Weighted clusters for the transverse-field Ising antiferromagnet on the line graph of the hyperkagome lattice, J = (1, 1, 0.2), h = 2

Spins 1/2 with Pauli matrices X, Y, Z sit on the infinite line graph of the hyperkagome lattice (a site on each of its bonds, with two sites joined if those bonds meet). Its 3D cell has twelve sites (A1 to A12), and A7(0,0,−1) is A7 shifted by (0,0,−1) cells. Each cell's 36 bonds form three symmetry classes:
class 1, J₁ = 1: A1–A2, A1–A4, A2–A4, A3–A6, A3–A8, A5–A9, A5–A11, A6–A8, A7–A10, A7–A12, A9–A11, A10–A12 (making triangles)
class 2, J₂ = 1: A1–A3, A1–A7(0,0,−1), A2–A8, A2–A11, A3–A7, A4–A5, A4–A12(0,0,−1), A5–A12(0,−1,−1), A6–A9(−1,0,0), A6–A10, A8–A11(−1,0,0), A9–A10(0,−1,−1) (making chains)
class 3, J₃ = 0.2: A1–A8, A1–A12(0,0,−1), A2–A3, A2–A5, A3–A10, A4–A7(0,0,−1), A4–A11, A5–A10(0,−1,−1), A6–A7, A6–A11(−1,0,0), A8–A9(−1,0,0), A9–A12(0,−1,−1) (making chains)
H = Σ J ZᵢZⱼ − h Σ Xᵢ counts each bond once, with h = 2. Bound the ground-state energy per site, e.

Bounds are rounded outwards (lower ones down, upper ones up). Unless stated otherwise, gaps and percentages come from the printed numbers.

Let z₁, z₂, z₃ be the means of ⟨ZZ⟩ over each class and x that of ⟨X⟩ over the sites. Then e = z₁ + z₂ + 0.2 z₃ − 2x. A site's X term anticommutes with its half of its bonds, of norm 2.2. Their squares add, so e ≥ −√(2² + 2.2²) ≥ −2.9733.

Any state bounds e from above. These repeat a unit along the given cell vectors, perhaps with commuting or disjoint gates on top, so that interval arithmetic can evaluate them on the infinite lattice.
optimized unit | repeated by | e ≤
24 unentangled spins | (1,1,0) (1,0,1) (0,1,1) | −2.0710
24 spins with 72 commuting gates exp(−iθSᶻSᶻ), one a bond, in local axes | (1,1,0) (1,0,1) (0,1,1) | −2.1997
one 15-site and one 9-site cluster | (1,1,0) (1,0,1) (0,1,1) | −2.1583
one 12-site cluster joined by one 4-site, two 3-site and one 2-site gate | (1,0,0) (0,1,0) (0,0,1) | −2.2120

For Anderson's cluster bound, spread one cell's total couplings, 12 for z₁, 12 for z₂, 2.4 for z₃ and −24 for x, over the matching terms in a cluster, to make an operator W. Averaged over its symmetry copies, ⟨W⟩ = 12e in the ground state, so e ≥ λ/12 for its lowest eigenvalue λ. The weights can be tuned, and other terms added with weights that cancel over equivalent places, since neither changes that average. These are six of 47 clusters tried with tuned weights, each the best trade-off of bound and simplicity in its size range, except II, picked as a weaker contrast:
I, A1 with four of its six neighbours: A1, A2, A4, A3, A7(0,0,−1)
II, a tetrahedron with two of its ten neighbours: A1, A2, A3, A8, A4, A6
III, A1 with four of its six neighbours and two further sites: A1, A2, A4, A8, A12(0,0,−1), A5, A11
IV, a class-1 triangle with its six neighbours: A1, A2, A4, A3, A5, A8, A11, A7(0,0,−1), A12(0,0,−1)
V, A1 with its six neighbours and four further sites: A1, A2, A4, A8, A12(0,0,−1), A3, A7(0,0,−1), A5, A11, A5(0,1,0), A11(−1,0,0)
VI, a class-1 triangle with its six neighbours and three further sites: A1, A2, A4, A3, A5, A8, A11, A7(0,0,−1), A12(0,0,−1), A6, A9, A10(0,0,−1)

The table has certified lower bounds on e, with the number of free weights in brackets. The gap is from a row's best bound to the best trial state's energy, relative to that energy's magnitude, 2.2120.
cluster | sites | bonds by class | equal weights | tuned weights | added pair terms | added three-site terms | gap | seconds
I | 5 | 3+2+2 | −2.4313 | −2.3021 (3) | −2.2970 (5) | −2.2965 (7) | 3.8% | 0.1
II | 6 | 6+2+2 | −2.4283 | −2.3400 (2) | −2.3388 (4) | −2.3386 (6) | 5.7% | 0.3
III | 7 | 4+4+4 | −2.3814 | −2.2766 (7) | −2.2663 (18) | −2.2653 (57) | 2.4% | 0.7
IV | 9 | 6+6+6 | −2.3408 | −2.2659 (2) | −2.2650 (4) | −2.2647 (11) | 2.4% | 0.4
V | 11 | 6+8+6 | −2.3514 | −2.2574 (13) | −2.2449 (56) | not run | 1.5% | 10
VI | 12 | 12+6+6 | −2.3398 | −2.2555 (4) | −2.2532 (11) | not run | 1.9% | 6
On V, tuned weights close 67% of the gap from −2.3514 and added pair terms 9.0%. The 5 sites of I beat the 6 of II by 0.0421.

Number the sites of V from 1 to 11. Each row's terms share its weight evenly.
for | terms | equal weight | mean in a ground state of that W | tuned weight
z₁ | 1–2, 1–3 | 4 | −0.259 | 7
z₁ | 2–3 | 2 | −0.253 | 3.8
z₁ | 4–6, 5–7 | 4 | −0.446 | 0.9
z₁ | 8–9 | 2 | −0.426 | 0.3
z₂ | 1–6, 1–7 | 3 | −0.381 | 2.8
z₂ | 2–4, 3–5 | 3 | −0.396 | 4.6
z₂ | 2–9, 3–8 | 3 | −0.378 | 3.8
z₂ | 4–11, 5–10 | 3 | −0.372 | 0.8
z₃ | 1–4, 1–5 | 0.8 | 0.235 | 0.8
z₃ | 2–6, 3–7 | 0.8 | 0.234 | 0.9
z₃ | 2–8, 3–9 | 0.8 | 0.220 | 0.7
x | 1 | −24/11 | 0.797 | −4.8
x | 2, 3 | −48/11 | 0.795 | −13.3
x | 4, 5 | −48/11 | 0.787 | −3.5
x | 6, 7 | −48/11 | 0.836 | −1.1
x | 8, 9 | −48/11 | 0.846 | −1.3
x | 10, 11 | −48/11 | 0.924 | 0
Equal weights let x be 0.787 on site 4 but 0.924 on the equivalent site 10. Tuning gives these two terms the weights −1.8 and 0, and both means become 0.859 in a mixture of the tuned W's lowest states. With these rounded weights, interval Cholesky factorization proves W ≥ −27.0993, so e ≥ −2.2583. The table's −2.2574 comes from a separate certificate, with the weights tuned to seven decimals.

That optimum still tells apart operators that the lattice makes equivalent. Added terms equalize the sets (a) and (b) in turn, each the best of up to four tried, using five of the 43 further free weights.
set | added terms | mean just before its turn | weight
(a) | Z₂Z₁₁, Z₃Z₁₀ | 0.211 | −1.3
(a) | Z₄Z₉, Z₅Z₈ | 0.334 | 0.6
(a) | Z₆Z₇ | 0.380 | 0.7
(b) | Y₁Y₆, Y₁Y₇ | 0.208 | 1.1
(b) | Y₂Y₄, Y₃Y₅ | 0.198 | 0.4
(b) | Y₂Y₉, Y₃Y₈ | 0.197 | −1.1
(b) | Y₄Y₁₁, Y₅Y₁₀ | 0.172 | −0.4
The 17 earlier weights are now 7.4, 3.8, 0.6, 0.2, 4.9, 4.8, 2.8, −0.5, 1.1, 0.9, 0.4, −6.5, −14.7, −1.2, −0.8, −0.7, −0.1. With this rounding, W ≥ −26.9742, so e ≥ −2.2479, a gain of 0.0104. With unrounded weights, the two steps bring 91% and 9% of the gain. The table's −2.2449 comes from a separate certificate, with all 56 free weights tuned to seven decimals.

The best lower bound is the table's entry for V with added pair terms, whose certificate isn't printed. So −2.2449 ≤ e ≤ −2.2120, which is 0.1410 to 0.1739 below the unentangled state's −2.0710. Diagonalizing 12 sites with periods (1,0,0) (0,1,0) (0,0,1) gives an uncertified −2.1922, which the upper bound rules out for the infinite lattice.
uncertified mean | optimum of cluster V | best trial state | difference × coefficient in e
z₁ | −0.2016 | −0.1663 | 0.0353
z₂ | −0.3438 | −0.2378 | 0.1060
z₃ | 0.1143 | 0.0536 | −0.0121
x | 0.8611 | 0.9093 | −0.0964
The last column adds up to 0.0328, which differs from cluster V's gap of 0.0329 owing to rounding.

Retuning cluster V, without added terms, at other values of h gives these bounds, beside its uncertified means:
h | e ≥ | z₁ | z₂ | z₃ | x
0.5 | −1.3264 | −0.33 | −0.94 | 0.33 | 0.25
1 | −1.5262 | −0.31 | −0.73 | 0.29 | 0.54
1.5 | −1.8524 | −0.26 | −0.51 | 0.20 | 0.75
2.5 | −2.7022 | −0.17 | −0.26 | 0.07 | 0.91
3 | −3.1669 | −0.14 | −0.21 | 0.05 | 0.94
4 | −4.1242 | −0.11 | −0.14 | 0.02 | 0.97
Used as a trial state at another h, the original ground state has energy e + (−x)(h − 2), which can't be below that row's bound. Since e ≤ −2.2120, h = 3 gives x ≤ (−3.1669 + 2.2120)/(−1) ≤ 0.955 and h = 1.5 gives x ≥ (−1.8524 + 2.2120)/0.5 ≥ 0.719.